The vertical singlet–triplet gap of indolizine, by partitioning

Indolizine, C₈H₇N, has the SMILES c1ccn2cccc2c1, whose order numbers its heavy atoms. It is held planar, with these (y, z) in Å: C1 (−0.73, −2.09), C2 (0.70, −2.07), C3 (1.37, −0.88), N4 (0.67, 0.31), C5 (1.14, 1.60), C6 (0.04, 2.45), C7 (−1.13, 1.67), C8 (−0.75, 0.33), C9 (−1.43, −0.92). Hydrogens lie on the outer bisectors, with C–H = 1.09 Å. Ĥ is the Coulomb Hamiltonian of 8 of its 10 valence π electrons (54 electrons in all are frozen) in 8 orbitals: π₂² π₃² π₄² π₅² of Hartree–Fock (RHF) in 6-31G, and the 4 virtual π combinations closest to the STO-3G space. Its rounded integrals define a finite-basis problem, not the continuum one. Energies are in mEh, with totals counted from E(RHF) = −361.302 Eh. The Fock levels are π₂ −446, π₃ −411 (20% each on C7 and C9), π₄ −313 (31% on C6), π₅ −254 (24% each on C5 and C7), π₆ 196 (27% each on C3 and C9), π₇ 237, π₈ 362 (35% on C6) and π₉ 437. Percentages are uncertified weights of orbitals on atoms and, below, of vectors in excitations i → a of the RHF determinant (only the largest are listed). The active orbitals are then relaxed to minimize the mean energy of the two states below (CASSCF), and keep their names.

Bound G = E(triplet) − E(singlet) between the lowest states of each spin in these orbitals (labels in Cs), from growing sets of perturbatively selected configurations. Bounds are rounded outwards. Widths are taken from the printed bounds; other table entries, intermediate steps and diagnostics use unrounded values.

As an exception, the bounds on G come from the printed bounds on the two energies. The Ritz bound U is rounded up.

Each set starts from the heaviest configuration in its spin's lowest state, as found by an untimed diagonalization. The kept configurations give a Ritz bound U, with residual r. Replacing Ĥ's block among the others by anything smaller gives a lower bound, as a small Schur complement. Two choices are a flat floor q, and a scaled diagonal U + κ(D − U), with D each configuration's mean energy. The best q and κ are found from that whole block, and proved by Cholesky factorizations. For small r, the scaled bound is usually about U − e₂/κ, where e₂ = Σr²/(D − U) is the second-order correction.

The singlet (1764 ¹A′ states) starts from RHF's occupations. Its largest second-order terms are 8.71 (π₄ π₅ → π₆ π₇), 5.27 (π₅² → π₇²) and 4.18 (π₄² → π₇²). With a residual norm of 250.09 and q = 82, the flat bound is 41.94 − √(40.06² + 250.09²) ≈ −211.4.
kept | ms | U | ‖r‖ | q | flat bound | e₂ | κ | scaled bound | state that limits κ
1 | 2200 | 1.9 | 250 | 82 | −211.4 | 83.7 | 0.18 | −188.1 | 23% π₅ → π₆
6 | 1600 | −16.5 | 231 | 98 | −199.9 | 63.0 | 0.24 | −168.2 | 18% π₅ → π₆
28 | 1600 | −47.7 | 186 | 110 | −181.8 | 35.6 | 0.31 | −141.4 | 14% π₅ → π₇
107 | 1800 | −79.9 | 107 | 157 | −142.3 | 8.57 | 0.47 | −101.6 | 8.3% π₄ → π₇
312 | 1600 | −86.6 | 73.0 | 269 | −106.2 | 3.40 | 0.54 | −93.7 | 3.9% π₄² → π₆ π₈
794 | 2700 | −90.0 | 33.2 | 327 | −93.5 | 0.628 | 0.65 | −91.2 | 2.9% π₃² π₅ → π₆ π₇²
With 312 kept, the scaled bound is 2.9 under the uncertified −90.779, and the flat one 15. Plain U − e₂ is no bound: with 1 kept it gives −81.8, above that −90.779.

The triplet (2352 ³A′ states) starts from π₅ → π₆. Left outside is a state that is 60% π₅ → π₇, too low for a useful κ. With a residual norm of 243.65 and q = 65, the flat bound is 102.39 − √(37.39² + 243.65²) ≈ −144.2.
kept | ms | U | ‖r‖ | q | flat bound | e₂ | κ | scaled bound | state that limits κ
1 | 1700 | 139.8 | 244 | 65 | −144.2 | – | – | – | 60% π₅ → π₇
7 | 4200 | 114.1 | 236 | 144 | −109.7 | 84.9 | 0.08 | −96.8 | 34% π₂ → π₆
33 | 3400 | 84.0 | 208 | 204 | −80.4 | 53.0 | 0.27 | −44.2 | 28% π₃ → π₇
131 | 3200 | 53.7 | 163 | 249 | −58.1 | 27.4 | 0.40 | −13.4 | 18% π₄ → π₈
401 | 3600 | 29.4 | 102 | 403 | −4.6 | 8.01 | 0.50 | 11.0 | 5.6% π₂ π₄ → π₇²
1060 | 6800 | 21.4 | 55.1 | 442 | 12.5 | 1.92 | 0.64 | 18.0 | 2.7% π₃² π₄² → π₆² π₇ π₈
With 401 kept, the scaled bound is 8.1 under the uncertified 19.081, and the flat one 24. Plain U − e₂ is no bound: with 7 kept it gives 29.2, above that 19.081. Ignoring the signs outside the kept 401, as Gershgorin's discs do, would cut κ from 0.50 to −1.62.

Row by row, with the better lower bound, G lies in [−146.1, 327.9], [−80.3, 282.3], [3.5, 225.4], [66.5, 155.3], [97.6, 123.1] and [108.0, 112.6]. The last is [2.93, 3.07] eV, with a width of 4.2% of the uncertified |G| = 109.9 mEh. In this space the singlet is lower, as row 3 is the first to show.